Seven quantum particles joined as a network of 8 bonds: bounds from springs

Seven distinguishable particles of mass 1 move in the one-dimensional continuum at zero total momentum. They are bonded along 14, 15, 24, 25, 26, 27, 37, 45, and H = Σpᵢ²/2mᵢ + Σ_bonds v(r), with ħ = 1. Bound the ground-state energy E for v = √r and v = r.

Bounds are rounded outwards (lower ones down, upper ones up), and the constants in their formulas in the safe direction; error margins can move even an exact value by one in its last digit. Percentages come from the printed numbers.

If the kinetic energy is at least Σap², with each p conjugate to its bond, then E is at least the sum of the lowest levels e(a) of ap² + v. The naive split divides each particle's 1/2m equally among its bonds. Any springs kr²/2 on the bonds give a split that wastes nothing: if their ground state has ⟨r²⟩ = (1/2)D on a bond, then a = kD²/2 and p = Σₗ⟨rₗ·r⟩pₗ/⟨r²⟩ (optimized Hall–Post). In the tables D, a and e are rounded down in turn, and sums count each bond of a row. For k = 1 the normal modes' z = ω² solve (z − 4)(z⁵ − 12z⁴ + 50z³ − 88z² + 62z − 14) = 0, and are 0.433, 0.851, 2.30, 3.11, 4, 5.30, so Σω = ΣD ≈ 9.16.
bonds | naive a | D | a
14, 15 | 1/4 + 1/6 = 5/12 | 1.10069 | 0.60575
24, 25 | 1/8 + 1/6 = 7/24 | 1.03737 | 0.53806
26 | 1/8 + 1/2 = 5/8 | 1.30347 | 0.84951
27 | 1/8 + 1/4 = 3/8 | 1.23115 | 0.75786
37 | 1/2 + 1/4 = 3/4 | 1.35379 | 0.91637
45 | 1/6 + 1/6 = 1/3 | 0.99999 | 0.49999

For v = √r, scaling gives e(a) ≥ 1.05961 a^(1/5). The best springs obey k ∝ 1/D^(3/4), solved by iteration (0.05 s) and rounded.
bond | naive e | e at k = 1 | tuned k | D | a | e
14 (×2) | 0.8894 | 0.95852 | 0.91 | 1.14525 | 0.59677 | 0.95566
24 (×2) | 0.8281 | 0.93607 | 0.97 | 1.06143 | 0.54641 | 0.93896
26 | 0.9645 | 1.02560 | 0.75 | 1.49435 | 0.83740 | 1.02266
27 | 0.8708 | 1.00245 | 0.8 | 1.37382 | 0.75495 | 1.00168
37 | 1.0003 | 1.04126 | 0.71 | 1.60107 | 0.91001 | 1.03981
45 | 0.8505 | 0.92244 | 1 | 1.01534 | 0.51545 | 0.92807
Summing over bonds gives E ≥ 7.1211 (naive), 7.78093 (k = 1) and 7.78146 (tuned k). Parabolas α + 0.744 kr²/2 that touch v lie above it, so envelope theory gives Σα + (1/2)Σω ≤ 5.5072 + 4.2578 × √0.744, and E ≤ 9.1798. A Gaussian with variances sD has ⟨H⟩ ≤ 1.0645/s + 6.9195 s^(1/4), so E ≤ 7.8490 at s = 0.678. Write it as exp(−ρ²/4s). Any function of this hyperradius ρ sees at most −0.70967∇² + 4.5650 √ρ in 6 dimensions, the operator that reproduces those terms, so E ≤ 7.8292.
Thus 7.78146 ≤ E ≤ 7.8292. Relative to the best upper bound, the three splits fall short by 9.0%, 0.62% and 0.61%, and the envelope misses by 17%. Tuning the springs closes 1% of the gap left at k = 1.

For v = r, scaling gives e(a) ≥ 1.01879 a^(1/3). The best springs obey k ∝ 1/√D, solved by iteration (0.05 s) and rounded.
bond | naive e | e at k = 1 | tuned k | D | a | e
14 (×2) | 0.7609 | 0.862016 | 0.95 | 1.12486 | 0.60102 | 0.859767
24 (×2) | 0.6756 | 0.828631 | 0.98 | 1.05211 | 0.54239 | 0.830848
26 | 0.8710 | 0.964881 | 0.85 | 1.40829 | 0.84289 | 0.962369
27 | 0.7346 | 0.928854 | 0.88 | 1.31117 | 0.75643 | 0.928269
37 | 0.9256 | 0.989558 | 0.82 | 1.49198 | 0.91266 | 0.988221
45 | 0.7063 | 0.808608 | 1 | 1.00886 | 0.50889 | 0.813378
Summing over bonds gives E ≥ 6.1105 (naive), 7.073195 (k = 1) and 7.073467 (tuned k). Parabolas α + 1.57 kr²/2 that touch v lie above it, so envelope theory gives Σα + (1/2)Σω ≤ 2.7639 + 4.3913 × √1.57, and E ≤ 8.2662. A Gaussian with variances sD has ⟨H⟩ ≤ 1.0979/s + 6.9658 √s, so E ≤ 7.1111 at s = 0.463. Functions of its hyperradius see at most −0.73194∇² + 2.9643 ρ in 6 dimensions, so E ≤ 7.0994.
Thus 7.073467 ≤ E ≤ 7.0994. Relative to the best upper bound, the three splits fall short by 14%, 0.37% and 0.37%, and the envelope misses by 16%. Tuning the springs closes 1% of the gap left at k = 1.